Barta's bound for the XXZ model on a 10-site fragment of the face-centred cubic lattice

For 10 spins 1/2, H = Σ (−SᵢˣSⱼˣ − SᵢʸSⱼʸ − 0.5 SᵢᶻSⱼᶻ) over 15 bonds: 1–4, 1–5, 2–6, 2–7, 3–4, 3–7, 3–8, 4–5, 4–8, 4–9, 5–9, 6–7, 6–10, 7–8, 7–10. Bound the lowest energy E with total Sᶻ = 0, and the step from E to the lowest energy with Sᶻ = 1.

Bounds are rounded outwards (lower ones down, upper ones up) unless marked “about”, and the stars' minima are rounded down. Errors and the step's range come from the printed bounds.

Every exchange element is −1/2, though the graph has odd loops, so E ≥ min Hψ/ψ for any ψ > 0 on the 252 configurations with 5 spins down. If a counts antiparallel bonds, ψ = 1 has Hψ/ψ = −1.875 − 0.25a. As a is at most 11 and averages 15×2×5×5/(10×9) = 25/3, −4.625 ≤ E ≤ −3.958.

Take ψ = tᵃ with t = 1.09. Exchanging an antiparallel bond's spins adds −½t^(the change in a) to the diagonal energy. The worst configuration at each a:
a | configurations | down spins of the worst | Hψ/ψ
11 | 12 | {1,3,6,7,9} | 0.875 − ½(3 + 8t⁻¹) ≥ −4.295
10 | 48 | {2…6} | 0.625 − ½(2t + 4 + 4t⁻¹) ≥ −4.300
9 | 72 | {1,2,3,4,6} | 0.375 − ½(4t + 5) ≥ −4.305
8 | 56 | {1,3,4,6,8} | 0.125 − ½(t³ + 3t² + t + 2t⁻¹ + t⁻²) ≥ −4.188
7 | 40 | {1,2,4,5,6} | −0.125 − ½(t³ + 3t² + 2t + t⁻¹) ≥ −4.104
6 | 8 | {1,3,4,7,8} | −0.375 − ½(t³ + 2t² + 3t) ≥ −3.846
5 | 4 | {1,4,5,6,9} | −0.625 − ½(2t⁴ + t² + 2t⁻¹) ≥ −3.549
4 | 8 | {1,3,4,5,8} | −0.875 − ½(2t⁴ + t³ + t) ≥ −3.480
3 | 4 | {1,3,4,5,9} | −1.125 − ½(2t⁴ + 1) ≥ −3.037
So E ≥ −4.305. Raising t worsens the row a = 9, and lowering it a = 10. Numerically, those values of a hold 33% and 32% of the true state's weight.

For comparison, a star of d bonds with Sᶻ = m has its lowest level at −Δ/4 − ½√((d+1)²/4 + (Δ² − 1)m²) if |m| ≤ (d − 1)/2, where Δ = −0.5 is the zz coupling. Its polarized states, at Δd/4, lie higher. H is half the sum of the stars of 2, 3 and 5 bonds around every site, with the minima 0.125 − ½√(1.5² − 0.75×0.5²), 0.125 − 4/4 and 0.125 − 6/4, so E ≥ ½(−4×0.594 − 4×0.875 − 2×1.375) = −4.313.

The eigenvector certifies −4.07641 ≤ E ≤ −4.07640. Barta's and Rayleigh's bounds, each optimized, with parameters counted after symmetry and errors relative to that upper end:
  tᵃ (1 parameter): −4.302 (5.5%) and −4.036 (0.99%)
  a factor per bond (5 parameters): −4.196 (2.9%) and −4.046 (0.75%)
  + pairs at distance 2 (8 parameters): −4.099 (0.55%) and −4.07621 (0.0047%)
  + all pairs (10 parameters): −4.096 (0.48%) and −4.07622 (0.0044%)
Rayleigh's best t is about 1.133, and at its unrounded value Barta's bound is about −4.39.

With 4 spins down, such functions give [−3.9953, −3.98572]. So by them alone the step lies between −3.9953 + 4.07622 = 0.08092 and −3.98572 + 4.096 = 0.11028. That sector's eigenvector certifies [−3.98591, −3.98590], and the two eigenvectors narrow the difference to [0.09049, 0.09051].